The 1sσ level of ClH¹⁷⁺ at R = 0.08 bohr

An electron in ℝ³ has H = −½Δ − 17/r_A − 1/r_B in atomic units, with A and B fixed 0.08 apart. In ξ = (r_A+r_B)/0.08 and η = (r_B−r_A)/0.08, 1sσ has axial angular momentum m = 0, no node in ξ and no node in η. We enclose the 1sσ eigenvalue E.

Bounds are rounded outwards (lower ones down, upper ones up). Gaps and percentages come from the printed numbers, unless stated otherwise.

At R = 0 the level is the 1s state of charge 18, at −162. At large R, 1sσ becomes A's n = 1 parabolic state with n₁ = 0, n₂ = 0, at −289/2.

With E = −(625/2)p², 2r_Ar_B(H−E) splits into
X = −∂(ξ²−1)∂ + p²(ξ²−1) − 1.44ξ on ξ > 1 and Y = −∂(1−η²)∂ + p²(1−η²) − 1.28η on |η| < 1.
Let α be X's lowest eigenvalue, and β Y's lowest. Both grow with p, and they cancel at the p of 1sσ. So any p and λ with α ≥ λ ≥ −β prove E ≥ −(625/2)p², and the reverse inequalities prove the reverse.

For a lower bound take p = 0.707 and λ = −0.05, and put ν = 1.44/2p = 720/707 and x = 1.414(ξ−1). Expand in Laguerre functions, f = e^(−x/2) Σ cₖLₖ(x). X is the diagonal 2.828(k+1/2) − ν(ν−1) − 1.44, plus D†D with D = x d/dx + x/2 − 13/707. D†D is a sum of squares that link neighbouring k. Dropping the squares that reach k ≥ 2 can only lower X + 0.05. It leaves a diagonal tail ≥ 5.66 and this form, exact in the proof and rounded here:
0.005274c₀² + 2.833c₁² + (0.01839c₀ + c₁)².
Gaussian elimination, here and below on the exact form, gives the pivots 0.00561 (c₀), 3.77 (c₁). Each negative one counts an eigenvalue under λ, and with no negative pivot, α ≥ −0.05.

On series Σ (2l+1)uₗPₗ(η) of Legendre polynomials, Y − 0.05 has the form Σ [(2l+1)(l²+l−1.33)uₗ² + 1.28(l+1)(uₗ−uₗ₊₁)² + 0.499849(l+1)(l+2)(uₗ−uₗ₊₂)²/(2l+3)]. Dropping the squares that reach l ≥ 4 leaves a tail ≥ 18.67 and this symmetric 4×4 band matrix:
l | diagonal | to l+1 | to l+2 | pivot
0 | 0.2832 | −1.28 | −0.3332 | 0.283
1 | 6.450 | −2.56 | −0.5998 | 0.665
2 | 30.08 | −3.84 | – | 4.84
3 | 79.13 | – | – | 66.9
With no negative pivot, β ≥ 0.05 and E ≥ −(625/2)(0.707)² ≥ −156.3.

For an upper bound keep every square, but set the coefficients with k ≥ 2 or l ≥ 4 to zero, which can only raise α and β. At p = 0.703, λ = −0.055 and ν = 720/703, X + 0.055 gives
−0.003767c₀² + 2.808c₁² + (0.02418c₀ + c₁)² + (−0.9758c₁)²,
which is about −0.0032 at (c₀, c₁) = (1, 0), so α < −0.055. Y − 0.055 gives Σ [(2l+1)(l²+l−1.335)uₗ² + 1.28(l+1)(uₗ−uₗ₊₁)² + 0.494209(l+1)(l+2)(uₗ−uₗ₊₂)²/(2l+3)], which is about −0.83 at (u₀, u₁, u₂, u₃) = (27, 6, 1, 0). So β < 0.055 and E < −154.4.

Keeping N Laguerre and L Legendre terms, and tuning p, gives these bounds on E. The spreads are the distances between the two bounds on α, and on β, at the true p.
N | L | α spread | β spread | lower | upper | gap/(−E) | time
0 | 0 | – | – | −480 | none | – | 6 ms
2 | 2 | 2×10⁻⁵ | 0.4 | −218 | −153 | 42% | 7 ms
2 | 4 | 2×10⁻⁵ | 0.0007 | −155.263 | −155.191 | 0.046% | 6 ms
2 | 6 | 2×10⁻⁵ | 6×10⁻⁸ | −155.1951 | −155.1925 | 0.0017% | 7 ms
3 | 6 | 3×10⁻⁶ | 6×10⁻⁸ | −155.19346 | −155.19316 | 0.00019% | 6 ms
4 | 6 | 4×10⁻⁷ | 6×10⁻⁸ | −155.193294 | −155.193242 | 3.4×10⁻⁵% | 6 ms
5 | 8 | 9×10⁻⁸ | <10⁻¹¹ | −155.1932641 | −155.1932550 | 5.9×10⁻⁶% | 6 ms
The first row, with no squares, solves 2p + 0.72/p − 0.5184/p² = 2.72. With long cuts but one whole group of squares omitted, the bound is −282 without 1.28(1−η) (82% too low), −199 without p²(1−η²) (28% too low) and −155.231 without D†D (0.024% too low).

Uncertified, the eigenfunctions of X and Y for 1sσ have ⟨ξ⟩ = 1.716, ⟨ξ²⟩ = 3.458, ⟨η⟩ = 0.392 and ⟨η²⟩ = 0.400. So ⟨1/r_A⟩ = 25(1.716 + 0.392)/(3.458 − 0.400) = 17.2, ⟨1/r_B⟩ = 25(1.716 − 0.392)/(3.458 − 0.400) = 10.8. Their unrounded values give ⟨−½Δ⟩ = 149 and, by the virial theorem, dE/dR = 82.

Changing B's charge at R = 0.08, cuts that reach a gap of 0.01% before rounding give:
Z_B | p | N | L | E
0 | 0.68 | 1 | 5 | [−144.51, −144.49]
0.25 | 0.69 | 1 | 5 | [−147.16, −147.14]
0.5 | 0.69 | 1 | 5 | [−149.83, −149.80]
0.75 | 0.70 | 2 | 5 | [−152.50, −152.49]
1 | 0.70 | 2 | 5 | [−155.20, −155.19]
1.25 | 0.71 | 2 | 5 | [−157.92, −157.90]
1.5 | 0.72 | 2 | 5 | [−160.65, −160.64]
The lowest m = 0 level is concave in Z_B, with slope −⟨1/r_B⟩, so the chords beside 1 prove 10.7 ≤ ⟨1/r_B⟩ ≤ 11.0.